Bounds on BeHe₂⁶⁺ (equilateral triangle, R = 1 bohr) carried over from other molecules

Two electrons move in the continuum around fixed nuclei: Be, He(1) and He(2) form an equilateral triangle of side R, where R = 1. In atomic units Ĥ = h₁ + h₂ + 1/r₁₂, with h = −∇²/2 − 4/r_Be − 2/r_He(1) − 2/r_He(2). Energies omit the nuclear repulsion, 4/1 + 2·8/1 = 20. The point group is C2v, with Be at (0, 0, 0.43), He(1) at (0, 0.50, −0.43) and He(2) at (0, −0.50, −0.43). How well do certified results for other charges and sizes bound the energy E of its lowest singlet and triplet, with no new integral?

Bounds are rounded outwards (lower ones down, upper ones up), with L/κ and its weighted sum rounded down. Percentages come from the printed numbers.

Let another molecule have the certified lower bound L, and fit on some of these centres when enlarged κ times. Scaling gives κT − ΣZ/r + 1/r₁₂ ≥ L/κ with its charges Z, where T is the kinetic energy. Averaging over equivalent placings shares those charges out. From a library of solved molecules of comparable charge and size, a linear program picks some, with weights w that use no more repulsion than Ĥ has (Σw ≤ 1), and leave a share t = 1 − Σwκ ≥ 0 of T. If charges totalling z are still missing, they and tT are bounded like a hydrogenic atom, which costs z²/t for singlets and 5z²/(8t) for triplets. Then E is at least Σ wL/κ less that cost. Each row names a molecule, its charges and the centres that it is put on, and κ is the first two centres' distance here over that in the molecule (rounded up if irrational).

singlets of diatomics | L | κ | Z at Be | Z at He(1) | L/κ | w
Be₂⁶⁺ (4, 4) on Be, He(1) | −23.854 | 1/1 = 1 | 4 | 2 | −23.854 | 1
weighted sum |  | 1 | 4 | 2 | −23.8540 | 1

No charge is missing, so E ≥ −23.8540.

singlets of up to three centres | L | κ | Z at Be | Z at He(1) | L/κ | w
BeLiH⁶⁺ (4, 3, 1) on Be, He(1), He(2) | −22.300 | 1/1 = 1 | 4 | 2 | −22.300 | 1
weighted sum |  | 1 | 4 | 2 | −22.3000 | 1

No charge is missing, so E ≥ −22.3000. From above, the library's best singlet trial function for this shape, that of BHe₂⁷⁺ (5, 2, 2) on Be, He(1), He(2), with κ = 1.25, has T ≤ 21.375, 1/r₁₂ ≤ 2.731 and Σ1/r ≥ 9.131 at Be and 2.699 at He(1)/He(2), so E ≤ 21.375/1.25² + (2.731 − 4·9.131 − 4·2.699)/1.25 ≤ −21.991.

triplets of diatomics | L | κ | Z at Be | Z at He(1) | L/κ | w
Be₂⁶⁺ (4, 4) on Be, He(1) | −22.842 | 1/1 = 1 | 4 | 2 | −22.842 | 1
weighted sum |  | 1 | 4 | 2 | −22.8420 | 1

No charge is missing, so E ≥ −22.8420.

triplets of up to three centres | L | κ | Z at Be | Z at He(1) | L/κ | w
He₃⁴⁺ (2, 2, 2) on Be, He(1), He(2) | −7.643 | 1/2 = 0.5 | 2 | 2 | −15.286 | 1/3
BHe₂⁷⁺ (5, 2, 2) on Be, He(1), He(2) | −26.470 | 1/0.8 = 1.25 | 5 | 2 | −21.176 | 2/3
weighted sum |  | 1 | 4 | 2 | −19.2127 | 1

No charge is missing, so E ≥ −19.2127. From above, the library's best triplet trial function for this shape, that of BHe₂⁷⁺ (5, 2, 2) on Be, He(1), He(2), with κ = 1.25, has T ≤ 18.321, 1/r₁₂ ≤ 1.240 and Σ1/r ≥ 6.514 at Be and 3.363 at He(1)/He(2), so E ≤ 18.321/1.25² + (1.240 − 4·6.514 − 4·3.363)/1.25 ≤ −18.888.

Solving this system directly shows the losses. In brackets is each bound's distance from the direct upper bound, relative to the ionization energy (the ion's ground energy, from a separate trial function, less this level's upper bound: −12.136 + 22.047 = 9.911 for ¹A₁, −12.136 + 18.945 = 6.809 for ³A₁):

spin | direct enclosure | direct, without electron repulsion | carried lower bounds | carried upper bound
singlet | [−22.0471442, −22.0471114] | −24.282 (23%) | −23.8540 (18%), −22.3000 (2.6%) | −21.991 (0.57%)
triplet | [−18.9450690, −18.9450002] | −19.980 (15%) | −22.8420 (57%), −19.2127 (3.9%) | −18.888 (0.84%)

The carried bounds alone put the triplet at least 2.7783 above the singlet.